Confining the equilibrium size of ²Σ⁺ in three electrons on charges 2, 3/4 and 3/4 (line)

Three electrons move in the continuum around fixed point charges: X(1), X(2) and X(3) lie on a line in that order, with spacing R. In atomic units Ĥ = h₁ + h₂ + h₃ + 1/r₁₂ + 1/r₁₃ + 1/r₂₃ + C/R, with h = −∇²/2 − 2/r_X(1) − (3/4)/r_X(2) − (3/4)/r_X(3). Here C/R is the centres' exact repulsion, so C is (9/16)/1 + (3/2)/1 + (3/2)/2 = 2.8125. The point group is C∞v, of whose rotations about the z axis only multiples of 45° are used to sort the states. E(R) is the lowest level in ²Σ⁺ (totally symmetric). Where is its minimum, with the shape held fixed?

Bounds are rounded outwards (lower ones down, upper ones up), and each chord's constant term comes from its rounded slope. Gaps and the percentage come from the printed numbers, and the gaps are rounded up.

At each size, h is replaced by certified lower bounds on its levels, and 1/r₁₂ by the smaller (Q r₁₂ Q)⁻¹ on a set Q of orbital pairs. That is Bazley's lower bound on E, and it also gives a ρ below the next level. A normalized ψ of K correlated Gaussians gives the upper bound λ, with residual r = (Ĥ − λ)ψ. For a shift c that makes Ĥ + c positive, (Ĥ − E)(Ĥ − ρ)/(Ĥ + c) ≥ 0. This weighted form of Temple's inequality puts E within the gap μ(ρ + c)/(ρ − λ) of λ, for a certified μ ≥ ⟨r|(Ĥ + c)⁻¹|r⟩, rounded up far enough to cover the rounding of λ. An uncertified scan with a small basis locates the well and guides the choice of sizes. At R = 2.25, where ρ = −3.073 and c = 16.25:

K | λ | weighted gap
16 | −3.304 | 0.0176·13.177/0.231 ≤ 1.004
32 | −3.312 | 0.00634·13.177/0.239 ≤ 0.350
64 | −3.315 | 0.00187·13.177/0.242 ≤ 0.102
128 | −3.3161 | 0.000435·13.177/0.2431 ≤ 0.0236
256 | −3.31631 | 9.30×10⁻⁵·13.177/0.24331 ≤ 0.00504

The well's lowest upper bound is U = −3.31631, at R = 2.25. Other sizes, each with its own c, can do with fewer Gaussians where they lie well above that:

R | Bazley | ρ | K | λ | weighted gap | best lower bound L | seconds
0.5 | −1.6660 | −1.566 | 16 | −1.540 | no bound | −1.6660 | 26
1 | −3.0978 | −2.774 | 256 | −3.0156 | 0.000277·13.114/0.2416 ≤ 0.0151 | −3.0307 | 170
1.42 | −3.3347 | −2.976 | 256 | −3.24625 | 0.000191·12.844/0.27025 ≤ 0.00908 | −3.25533 | 160
1.7 | −3.3791 | −3.013 | 256 | −3.29470 | 0.000131·13.133/0.28170 ≤ 0.00611 | −3.30081 | 170
1.85 | −3.3893 | −3.025 | 256 | −3.30670 | 0.000122·12.955/0.28170 ≤ 0.00562 | −3.31232 | 170
2.25 | −3.3988 | −3.073 | 256 | −3.31631 | 9.30×10⁻⁵·13.177/0.24331 ≤ 0.00504 | −3.32135 | 170
2.8 | −3.3860 | −3.185 | 256 | −3.30799 | 6.45×10⁻⁵·13.311/0.12299 ≤ 0.00699 | −3.31498 | 170
2.95 | −3.3819 | −3.189 | 256 | −3.30422 | 5.74×10⁻⁵·13.358/0.11522 ≤ 0.00666 | −3.31088 | 160
3.25 | −3.3723 | −3.194 | 256 | −3.29607 | 5.50×10⁻⁵·13.441/0.10207 ≤ 0.00725 | −3.30332 | 160
3.7 | −3.3690 | −3.228 | 256 | −3.2835 | 4.82×10⁻⁵·13.512/0.0555 ≤ 0.0118 | −3.2953 | 160
4 | −3.3608 | −3.242 | 256 | −3.2755 | 4.40×10⁻⁵·13.555/0.0335 ≤ 0.0179 | −3.2934 | 160
4.4 | −3.3433 | −3.249 | 256 | −3.2656 | 4.00×10⁻⁵·13.612/0.0166 ≤ 0.0328 | −3.2984 | 160
4.8 | −3.3201 | −3.245 | 256 | −3.2566 | 3.56×10⁻⁵·13.67/0.0116 ≤ 0.0420 | −3.2986 | 160
5.3 | −3.3099 | −3.253 | 64 | −3.246 | no bound | −3.3099 | 40
5.8 | −3.2929 | −3.251 | 64 | −3.237 | no bound | −3.2929 | 21
6.4 | −3.2817 | −3.252 | 64 | −3.229 | no bound | −3.2817 | 25
8 | −3.2650 | −3.254 | 64 | −3.214 | no bound | −3.2650 | 25
10.2 | −3.2547 | −3.253 | 64 | −3.203 | no bound | −3.2547 | 27

Scaling lengths by R turns R²Ĥ into a kinetic energy plus R times a fixed potential, so R²E is concave and lies above its chords. Between sizes a and b, R²(E − U) is therefore at least its own chord less |U|(R − a)(b − R). Give each size with L > U the reach w = R√((L − U)/|U|), rounded down. By Cauchy–Schwarz, E stays above U between two sizes whose reaches add up to more than the step between them:

R | L − U | w | w + next w, against the step
0.5 | 1.65031 | 0.352 | 0.645 > 0.5
1 | 0.28561 | 0.293 | 0.485 > 0.42
1.42 | 0.06098 | 0.192 | 0.308 > 0.28
1.7 | 0.01550 | 0.116 | 0.1801 > 0.15
1.85 | 0.00399 | 0.0641 | —
2.25 | −0.00504 | no reach | —
2.8 | 0.00133 | 0.056 | 0.175 > 0.15
2.95 | 0.00543 | 0.119 | 0.322 > 0.3
3.25 | 0.01299 | 0.203 | 0.497 > 0.45
3.7 | 0.02101 | 0.294 | 0.626 > 0.3
4 | 0.02291 | 0.332 | 0.655 > 0.4
4.4 | 0.01791 | 0.323 | 0.673 > 0.4
4.8 | 0.01771 | 0.35 | 0.583 > 0.5
5.3 | 0.00641 | 0.233 | 0.72 > 0.5
5.8 | 0.02341 | 0.487 | 1.14 > 0.6
6.4 | 0.03461 | 0.653 | 1.648 > 1.6
8 | 0.05131 | 0.995 | 2.385 > 2.2
10.2 | 0.06161 | 1.39 | —

For small R, uniting the centres and dropping the electrons' repulsion (1s² 2s, charge 7/2) gives E ≥ −13.78125 + 2.8125/R, which is at least 0.28 up to R = 0.2. Its reach there is 0.208, and 0.56 > 0.3 joins it to R = 0.5. Over R ≤ 10.2, then, E is lowest between R = 1.85 and 2.8 (±20%), which proves a local minimum. The chords there, rounded down to R²E ≥ 13.99896 − 13.69480R and 20.72021 − 16.68202R, keep E above −3.3494 and −3.3578, so that minimum is in [−3.3578, −3.31631]. Reaching R = 10.2 from there costs at least 0.06161. Bazley's bounds alone first exceed U at R = 1 and 5.3, going outwards.